Counting the levels of a sum of two powers

In the continuum in three dimensions, H = −∇² + V(r) (ħ = 1, mass ½), with V(r) = r^(3/2) + r. For E = 18, 14 and 10, limit the number N(ℓ) of levels below E with angular momentum ℓ, and the total Σ(2ℓ + 1)N(ℓ).

Limits and their constants are rounded outwards to the digits shown (lower ones down, upper ones up), before being turned into whole counts. The tables' limits and the percentages come from the printed numbers.

In t = ln r, N(ℓ) counts the levels of −d²/dt² − q below −λ², where λ = ℓ + ½ and q = r²(E − V). At E = 18, q = 18r² − r³ − r^(7/2), which peaks at r ≈ 3.7 and vanishes at 5.41. As q ≤ 98.34 ≤ 10.5², only ℓ ≤ 9 can count (Hardy). Each nodal interval needs its own share of ∫q₊^p dt, where q₊ = max(q, 0) (Bargmann for p = 1, otherwise Glaser–Martin–Grosse–Thirring):
∫q₊ dt ≈ 105.41, times 1/2, gives N ≤ 52.71/λ
∫q₊² dt ≈ 6963.3, times 3/16, gives N ≤ 1306/λ³
∫q₊⁴ dt ≈ 4.6362×10⁷, times 945/8192, gives N ≤ 5349000/λ⁷
∫√q₊ dt ≈ 16.492, times 2/π, gives N ≤ 10.50, as V is monotonic (Calogero–Cohn)
Solvable wells in t, with y ∝ r^b, give both limits. Morse's c + A(2y − y²) has ⌈(√A − √(λ² − c))/|b| − ½⌉ levels. A negative count means none. Interval arithmetic proves:
(a) Aimed at ℓ = 0, y = (r/3.7)² allows q ≥ 98(2y − y²), so N ≥ ⌈4.449 − λ/2⌉.
(b) Aimed at ℓ = 0, y = (r/3.7)^(3/2) allows q ≤ 100(2y − y²), so N ≤ ⌈37/6 − 2λ/3⌉.
The table has the three integral limits that depend on λ, which are to be rounded down, and the lettered ones, which are to be rounded up. Then come the range that all the limits prove, Calogero and Cohn's included, and the true N from a validated node count.
ℓ | p=1 | p=2 | p=4 | (a) | (b) | proved | N
0 | 105.5 | 10500 | 685000000 | 4.19 | 5.84 | 5–6 | 5
1 | 35.2 | 387 | 314000 | 3.69 | 5.17 | 4–6 | 4
2 | 21.1 | 83.6 | 8770 | 3.19 | 4.50 | 4–5 | 4
3 | 15.1 | 30.5 | 832 | 2.69 | 3.84 | 3–4 | 3
4 | 11.8 | 14.4 | 144 | 2.19 | 3.17 | 3–4 | 3
5 | 9.59 | 7.85 | 35.2 | 1.69 | 2.50 | 2–3 | 2
6 | 8.11 | 4.76 | 10.92 | 1.19 | 1.84 | 2 | 2
7 | 7.03 | 3.10 | 4.01 | 0.69 | 1.17 | 1–2 | 1
8 | 6.21 | 2.13 | 1.67 | 0.19 | 0.50 | 1 | 1
9 | 5.55 | 1.53 | 0.77 | −0.31 | −0.16 | 0 | 0
The total, 165, is bracketed by 5 + 12 + 20 + 21 + 27 + 22 + 26 + 15 + 17 = 165 and 6 + 18 + 25 + 28 + 36 + 33 + 26 + 30 + 17 = 219. For ℓ ≤ 9, Bargmann alone allows 1024, and all the integrals 441. Numerically, as λ rises from ½, N drops at λ ≈ 1.48, 3.40, 5.28, 7.15 and 9.00. These have Σλ ≈ 26.31 and Σλ³ ≈ 1284, which are 50% and 98% of their Lieb–Thirring limits, 52.71 and 1306.

At E = 14, q = 14r² − r³ − r^(7/2), which peaks at r ≈ 3.1 and vanishes at 4.49. As q ≤ 52.32 ≤ 7.5², only ℓ ≤ 6 can count. The integrals are about 56.146, 1973.5, 3719600 and 12.042, so N ≤ 28.08/λ, 370.1/λ³, 429100/λ⁷ and 7.67.
(a) Aimed at ℓ = 0, y = (r/3.1)² allows q ≥ 52(2y − y²), so N ≥ ⌈3.105 − λ/2⌉.
(b) Aimed at ℓ = 0, y = (r/3.1)^(3/2) allows q ≤ 53(2y − y²), so N ≤ ⌈4.354 − 2λ/3⌉.
ℓ | p=1 | p=2 | p=4 | (a) | (b) | proved | N
0 | 56.2 | 2970 | 55000000 | 2.85 | 4.03 | 3–5 | 4
1 | 18.8 | 110 | 25200 | 2.35 | 3.36 | 3–4 | 3
2 | 11.3 | 23.7 | 704 | 1.85 | 2.69 | 2–3 | 3
3 | 8.03 | 8.64 | 66.7 | 1.35 | 2.03 | 2–3 | 2
4 | 6.24 | 4.07 | 11.5 | 0.85 | 1.36 | 1–2 | 1
5 | 5.11 | 2.23 | 2.82 | 0.35 | 0.69 | 1 | 1
6 | 4.32 | 1.35 | 0.88 | −0.15 | 0.03 | 0 | 0
The total, 62, is bracketed by 3 + 9 + 10 + 14 + 9 + 11 = 56 and 5 + 12 + 15 + 21 + 18 + 11 = 82.

At E = 10, q = 10r² − r³ − r^(7/2), which peaks at r ≈ 2.4 and vanishes at 3.49. As q ≤ 22.37 ≤ 5.5², only ℓ ≤ 4 can count. The integrals are about 24.042, 361.31, 124450 and 7.8845, so N ≤ 12.03/λ, 67.75/λ³, 14360/λ⁷ and 5.02.
(a) Aimed at ℓ = 0, y = (r/2.4)² allows q ≥ 22(2y − y²), so N ≥ ⌈1.845 − λ/2⌉.
(b) Aimed at ℓ = 3, y = (r/2.4)^(3/2) allows q ≤ 0.38 + 22(2y − y²), so N ≤ ⌈2.627 − 2√(λ² − 0.38)/3⌉ for λ² > 0.38.
(c) Aimed at ℓ = 0, y = (r/2.3)^(3/2) allows q ≤ 23(2y − y²), so N ≤ ⌈2.698 − 2λ/3⌉.
ℓ | p=1 | p=2 | p=4 | (a) | (b) | (c) | proved | N
0 | 24.1 | 542 | 1840000 | 1.59 | none | 2.37 | 2–3 | 2
1 | 8.02 | 20.1 | 841 | 1.09 | 1.72 | 1.70 | 2 | 2
2 | 4.82 | 4.34 | 23.6 | 0.59 | 1.02 | 1.04 | 1–2 | 1
3 | 3.44 | 1.59 | 2.24 | 0.09 | 0.34 | 0.37 | 1 | 1
4 | 2.68 | 0.75 | 0.39 | −0.41 | −0.34 | −0.30 | 0 | 0
The total, 20, is bracketed by 2 + 6 + 5 + 7 = 20 and 3 + 6 + 10 + 7 = 26.